Three proposed lower bounds for one electron and charges 3/4 and 1/4 at R = 4.4

In atomic units and in the continuum, h = −∇²/2 − 3/(4r₁) − 1/(4r₂), with the centres fixed 4.4 apart. E is its lowest level.
Test these claims.
(a) By Teller's theorem the total energy, with the repulsion (3/16)/4.4, is at least that of the separated parts, so E ≥ −9/32 − (3/16)/4.4.
(b) Give the centres 2/3 and 1/3 of the kinetic energy: E ≥ −(9/32)/(2/3) − (1/32)/(1/3).
(c) exp(−3r₁/4 − r₂/4) has the local energy −5/16 − (3/16)·cos θ, with θ the angle at the electron. Where r₁ = r₂ = 4.4, θ = 60°, and the electron is mostly closer, so E ≥ −5/16 − 3/32.

Final and intermediate bounds are rounded outwards (lower ones down, upper ones up) unless marked otherwise, with their coefficients and those of P rounded in the safe direction. Gaps come from the printed bounds.

1. A bound that holds. Put ξ = (r₁ + r₂)/4.4, η = (r₂ − r₁)/4.4, x = (1 − η)/2 and ψ = (ξ + c)^σ·e^(βη − pξ)P(x), with σ = 4.4/(2p) − 1. Then hψ/ψ + 2p²/4.4² = (GP/P − f)/(2r₁r₂), where y = 1/(ξ + c),
f = σ[2pc + σ + 1 − 2(p(c² − 1) + cσ)y + (σ − 1)(c² − 1)y²] and GP = x(1 − x)(4(p² − β²)P + 4βP′ − P″) + (1 − 2x)((2β − 2.2)P − P′).
By Barta's inequality, P > 0 and GP ≥ P·max f prove that h is at least −2p²/R², with R the distance between the centres. P comes from the power series, and a polynomial is nonnegative on [0, 1] if its coefficients' running sums are.
At p = 1.82, σ = 4.4/3.64 − 1 ≈ 0.20879, and c = 0.9 gives f ≤ 0.937 + 0.066y + 0.032y² ≤ 0.981 for 0 < y ≤ 1/1.9.
With β = 1.1, P = 1 − 0.981x + 0.773x² − 0.185x³ + 0.217x⁴ has GP − 0.981P = 0.001561x + 0.0040694x² − 0.0044766x³ + 2.3319262x⁴ − 0.4385408x⁵ − 1.8248832x⁶, with running sums 0, 0.001561, 0.0056304, 0.0011538, 2.33308, 1.8945392, 0.069656.
So E ≥ −2·1.82²/4.4² ≥ −0.3422.

2. A trial state. Take e^(−1.73ξ)Y with Y = 1 + 1.4η + 1.4η² + 0.7η³. The volume element is (ξ² − η²)dξ dη. So for charges Z₁ and Z₂ and a decay rate w in ξ, ⟨h⟩ = 2⟨w²(ξ² − 1) + (1 − η²)Y′²/Y² − R(Z₁ + Z₂)ξ − R(Z₁ − Z₂)η⟩/(R²⟨ξ² − η²⟩), with separate averages over ξ and η. The weight e^(−3.46ξ) on ξ > 1 gives ⟨ξ⟩ = 223/173 and ⟨ξ²⟩ = 52229/29929. Also
Y² = 1 + 2.8η + 4.76η² + 5.32η³ + 3.92η⁴ + 1.96η⁵ + 0.49η⁶ and (1 − η²)Y′² = 1.96 + 7.84η + 11.76η² + 3.92η³ − 9.31η⁴ − 11.76η⁵ − 4.41η⁶.
The weight Y² has mean 5161/1500 on |η| < 1, and gives ⟨η⟩ = 3416/5161, ⟨η²⟩ = 8549/15483 and ⟨(1 − η²)Y′²/Y²⟩ = 5082/5161. So
⟨h⟩ ≈ 2(1.73²·0.7451 + 0.98469 − 4.4·1.2890 − 2.2·0.66189)/(4.4²(1.7451 − 0.55215)), and ⟨h⟩ ≤ −0.3388.

3. The claims.
(a) comes to −0.3239 (rounded down), and is false: the trial state lies at least 0.0149 below it. Teller's theorem is about the Thomas–Fermi functional, not the Schrödinger equation.
(b) comes to −0.5157 (rounded down), and is sound. The best share for the first is 3/4, which gives −1/2.
(c) comes to −0.4062 (rounded up). That's true, as E ≥ −0.3422, but the argument fails. Barta's bound needs the least local energy anywhere, however unlikely the place. On the axis beyond either centre θ = 0, which gives −1/2.

Result: −0.3422 ≤ E ≤ −0.3388. Relative to the trial state's total binding, 0.3388, the gaps are 1.0% (local energy) and 52.2% (claim (b)).